Is there a gap in a qutrit chain with the moves 10 ↔ 11 and 20 ↔ 21?

Each site of an infinite chain has the states |0⟩, |1⟩, |2⟩, and H = Σhᵢ, where hᵢ acts on 2 consecutive sites as P₁ + 2P₂ + P₃, with orthogonal projectors on
P₁: |10⟩ − |11⟩
P₂: |20⟩ − 3|21⟩
P₃: the span of |01⟩, |12⟩, |22⟩
Bound Δ, the infimum of the positive spectrum over all finite defects and domain walls between zero-energy states.

All bounds are rounded outwards (lower ones down, upper ones up). The percentage width comes from the printed bounds, as does the percentage after “at least”, which is rounded down.

The moves conserve the count N(2). Up to period 3, the repeating pattern on which no term acts is 0.

Upper bounds. H maps a finite defect in such patterns only to other shapes and positions of it, and any positive level among these is at least Δ. A search of hundreds of defects for low levels gave this example:
- …000 2 000… reaches more than 1000 shapes. Keeping 3, 10, 40, 200, 1000 of them, always adding the narrowest neighbour (widths up to 3, 5, 7, 9, 11), and minimizing ⟨H²⟩/⟨H⟩, which ignores zero modes, gives Δ ≤ 0.0720, 0.03376, 0.0335942, 0.0335938, 0.0335938.

On 3 sites, h₁+h₂ splits the strings on which it acts into connected classes:
001 (and 1 more with this spectrum): 1
010 011: [[3,−1], [−1,3]]/2, eigenvalues 1, 2
012 (and 2 more with this spectrum): 2
020 021: [[1,−3], [−3,9]]/5, eigenvalues 0, 2
100 101 110 111: [[1,0,−1,0], [0,3,0,−1], [−1,0,2,−1], [0,−1,−1,2]]/2, characteristic polynomial 8x⁴ − 32x³ + 40x² − 16x + 1, eigenvalues 0.0761, 0.617, 1.38, 1.92
102 112: [[1,−1], [−1,3]]/2, characteristic polynomial 2x² − 4x + 1, eigenvalues (2 − √2)/2, (2 + √2)/2
120 121 (and 1 more with this spectrum): [[6,−3], [−3,14]]/5, eigenvalues 1, 3
200 201 210 211: [[2,0,−6,0], [0,12,0,−6], [−6,0,23,−5], [0,−6,−5,23]]/10, characteristic polynomial 50x⁴ − 300x³ + 550x² − 300x + 9, eigenvalues 0.0318, 0.913, 2.09, 2.97
202 212: [[1,−3], [−3,14]]/5, characteristic polynomial 5x² − 15x + 1, eigenvalues (15 − √205)/10, (15 + √205)/10

Lower bounds. Let εₘ be the least nonzero level of m consecutive terms with open ends. Terms more than 1 apart commute, so their products are ≥ 0, and ‖h‖ ≤ 2. Squaring the block and adding its translates, as Knabe did, then gives Δ ≥ (mεₘ − 2)/(m − 1), which no length below makes positive. More flexibly, a semidefinite program makes Σᵢⱼhᵢhⱼ/(m − |i − j|) − γΣhᵢ/m + Y⊗1 − 1⊗Y ≥ 0 on the block, where Y acts on the excited states of m − 1 terms, within each class of strings that they connect. Over all translates Y cancels and only distant products are missing, so H² ≥ γH and Δ ≥ γ.
m | largest matrix | εₘ ≥ | in the class of | unknowns in Y | γ | seconds
2 | 4 | 0.0318 | 200 | 5 | fails (≈ −0.60) | 0.03
3 | 8 | 0.0318 | 0200 | 41 | 0.0263 | 0.1
4 | 16 | 0.0318 | 00200 | 193 | 0.03348 | 0.4
5 | 32 | 0.0318 | 000200 | 899 | 0.0335916 | 1
6 | 64 | 0.0318 | 0000200 | – | not run | 0.2
7 | 128 | 0.0318 | 00000200 | – | not run | 0.4
8 | 256 | 0.0318 | 000000200 | – | not run | 1

What mattered at m = 5. Each version of that inequality is limited by a worst block state (uncertified), whose products at distance 0, 1, … add up to about the best γ, in units of its energy. With Y = 0 it has ≈0, ≈0, ≈0, 36, 64% of its energy on successive terms, whereas Y forces equal shares.
version | % of its energy in the leading parts of h | products by distance | γ
Y = 0 | P₁: 60, P₂: 36, P₃: 4 | 1.361, −1.657, ≈0, ≈0, ≈0 | none
no products beyond distance 1 | P₁: 61, P₂: 28, P₃: 11 | 1.279, −1.471 | none
full | P₁: 70, P₂: 28, P₃: 2 | 1.2797, −1.3361, 0.0875, 0.0024, 0.0001 | 0.0335916

So 0.0335916 ≤ Δ ≤ 0.0335938, a width of 0.0065% of the upper bound. The level ε₈ ≤ 0.0319, with ≈0, ≈0, ≈0, ≈0, ≈0, ≈0, 33, 67% of its energy on successive terms, lies at least 5.0% below Δ: the ends put it inside the bulk gap.